²⁶F in the d5/2–s1/2–d3/2 shell model with a surface delta force

²⁶F is modelled as one proton and nine neutrons outside an inert ¹⁶O core, in the finite basis of the orbits 0d5/2, 1s1/2 and 0d3/2 at ε = 0, 0.9 and 5.1 MeV. They interact only through the surface delta force −4πA δ(Ω₁₂), with all radial integrals set to 1 and A = 0.8 MeV for pairs of isospin 0 and 0.7 MeV for isospin 1. Bound the ground-state energy E, the lowest of 394 levels.

Bounds are rounded outwards (lower ones down, upper ones up). Gaps come from the printed numbers.

Diagonal elements of the interaction V, in MeV:
d5/2–d5/2, J = 0…5: −2.10, −1.30, −0.48, −0.73, −0.20, −1.14
d5/2–s1/2, J = 2, 3: −0.64, −1.60 (T = 0) and −0.84, 0 (T = 1)
d5/2–d3/2, J = 1…4: −2.88, −1.14, −0.59, −1.14 (T = 0) and 0, −0.24, 0, −0.80 (T = 1)
s1/2–s1/2, J = 0, 1: −0.70, −0.80
s1/2–d3/2, J = 1, 2: −1.60, −0.96 (T = 0) and 0, −0.56 (T = 1)
d3/2–d3/2, J = 0…3: −1.40, −0.96, −0.28, −0.96
Between J = 0 pairs in d5/2, s1/2, d3/2, V ≈ [−2.10, −1.21, −1.71; −1.21, −0.70, −0.99; −1.71, −0.99, −1.40].

Average over all determinants of protons (d5/2)¹, neutrons (d5/2)⁶ (s1/2)² (d3/2)¹. Pair counts times means of the unrounded V, isospin 0 then 1, are 3.5·(−1.029) + 17.5·(−0.420) for d5/2–d5/2, 1·(−1.200) + 13·(−0.350) for d5/2–s1/2, 0.5·(−1.200) + 6.5·(−0.350) for d5/2–d3/2, 1·(−0.700) for s1/2–s1/2 and 2·(−0.350) for s1/2–d3/2. With Σε = 6.9, this centroid gives E ≤ −14.07.

H is the sum over 45 pairs of V + (ε₁ + ε₂)/9, whose lowest eigenvalues, with their (J, T), are at least −4.409 (1, 0), −3.847 (0, 1), −2.604 (3, 0) and −2.270 (2, 0). So E ≥ 45·(−4.409) ≥ −198.41. By Yang's bound one pair state holds at most 10·16/(2·24) = 10/3 pairs, so filling the multiplets gives E ≥ 10·(−4.409) + 10·(−3.847) + (70/3)·(−2.604) + (5/3)·(−2.270) ≥ −147.11.

Minimizing ⟨H⟩ over two-body density matrices that obey necessary conditions gives a lower bound. Coupled to good angular momentum, the matrix has 63 entries, with ⟨T²⟩ ≥ 20. D, Q and G require ⟨O†O⟩ ≥ 0 for O = aa, a†a† and a†a, and T1 and T2 require ⟨O†O + OO†⟩ ≥ 0 for a†a†a† and a†a†a, in blocks labelled by the rank and isospin of O. Where a row's optimum clearly violates a block not yet imposed, one is named. The last row gives up isospin averaging, to fix exactly Z = 1 valence proton.
conditions | blocks, largest size | E ≥ | gap | violated eigenvalue | time
D | 10, 5 | −175.92 | 3339% | G(1, 0): −3.7 | 30 ms
DQ | 20, 5 | −175.92 | 3339% | G(1, 0): −3.7 | 50 ms
DG | 22, 8 | −27.52 | 247% | Q(3, 0): −0.093 | 90 ms
DQG | 32, 8 | −26.65 | 229% | T2(5/2, 1/2): −0.23 | 70 ms
+T1 | 45, 22 | −22.73 | 147% | T2(3/2, 1/2): −0.11 | 0.2 s
+T2 | 60, 66 | −20.03 | 91% | – | 1 s
+sharp Z | 64, 130 | −16.14 | 9.8% | – | 27 s
From above, Hartree–Fock (0.2 s) gives −14.49 and diagonalization (394 states, 30 ms) gives −15.67. So −16.14 ≤ E ≤ −15.67 MeV, with the lower bound from the +sharp Z row, whose own certificate isn't printed. Gaps to that upper bound are shares of 4.80 MeV, the depth of V's lowest eigenvalue.

In the trial state, the DQG certificate's squares make up its gap of 10.98 MeV (D 59%, G 39%, Q 2%). Of its 12 G blocks, these matter most. Listed, from unrounded values, are the lowest eigenvalue at the DQ optimum, the MeV lost if the block is dropped, its squares' value in the trial state, and the main transitions in its leading square (where that is well determined).
block | eigenvalue | loss | value | transitions
(1, 0) | −3.69 | 11 | 1.55 | 55% d3/2→d5/2, 30% d5/2→d5/2, 8% s1/2→s1/2
(3, 0) | −3.60 | 8.9 | 1.41 | 55% d3/2→d5/2, 27% d5/2→d5/2, 12% d3/2→d3/2
(2, 0) | −3.56 | 4.2 | 1.24 | 44% d5/2→d5/2, 24% d5/2→s1/2, 17% d3/2→s1/2
(0, 0) | 2.67 | 0.021 | 0.03 | –
(4, 0) | −2.51 | 0.015 | 0.09 | 90% d5/2→d5/2, 10% d3/2→d5/2

The orbits' occupations (uncertified), and the number of pairs in the fullest J = 0 isotriplet, with I the total spin:
optimum | d5/2 | s1/2 | d3/2 | pairs | ⟨I²⟩
DQ | 5.81 | 1.78 | 2.41 | 40.00 | −479.9
DQG | 5.99 | 2.03 | 1.99 | 1.32 | 0.2
+T1 | 5.96 | 1.78 | 2.25 | 1.49 | 0.0
+T2 | 6.58 | 2.08 | 1.34 | 1.57 | 0.5
Hartree–Fock | 6.89 | 2.07 | 1.04 | 1.15 | 8.0
diagonalization | 6.88 | 1.97 | 1.15 | 1.16 | 2.0

Neighbouring nuclei, with the same H, have these two lower bounds and upper bound:
nucleus | DQG | +T2, proton number fixed exactly | E ≤
²⁴F | −24.00 | −15.69 | −14.61
²⁵F | −26.09 | −16.98 | −16.79
²⁶F | −26.65 | −16.14 | −15.67
²⁷F | −26.41 | −15.19 | −15.02
²⁸F | −25.39 | −13.00 | −12.99
Removing a neutron from ²⁶F changes E by −1.31 to −0.65 MeV. E(²⁵F) + E(²⁷F) − 2E(²⁶F) is between −0.83 and 0.47, which leaves its sign open.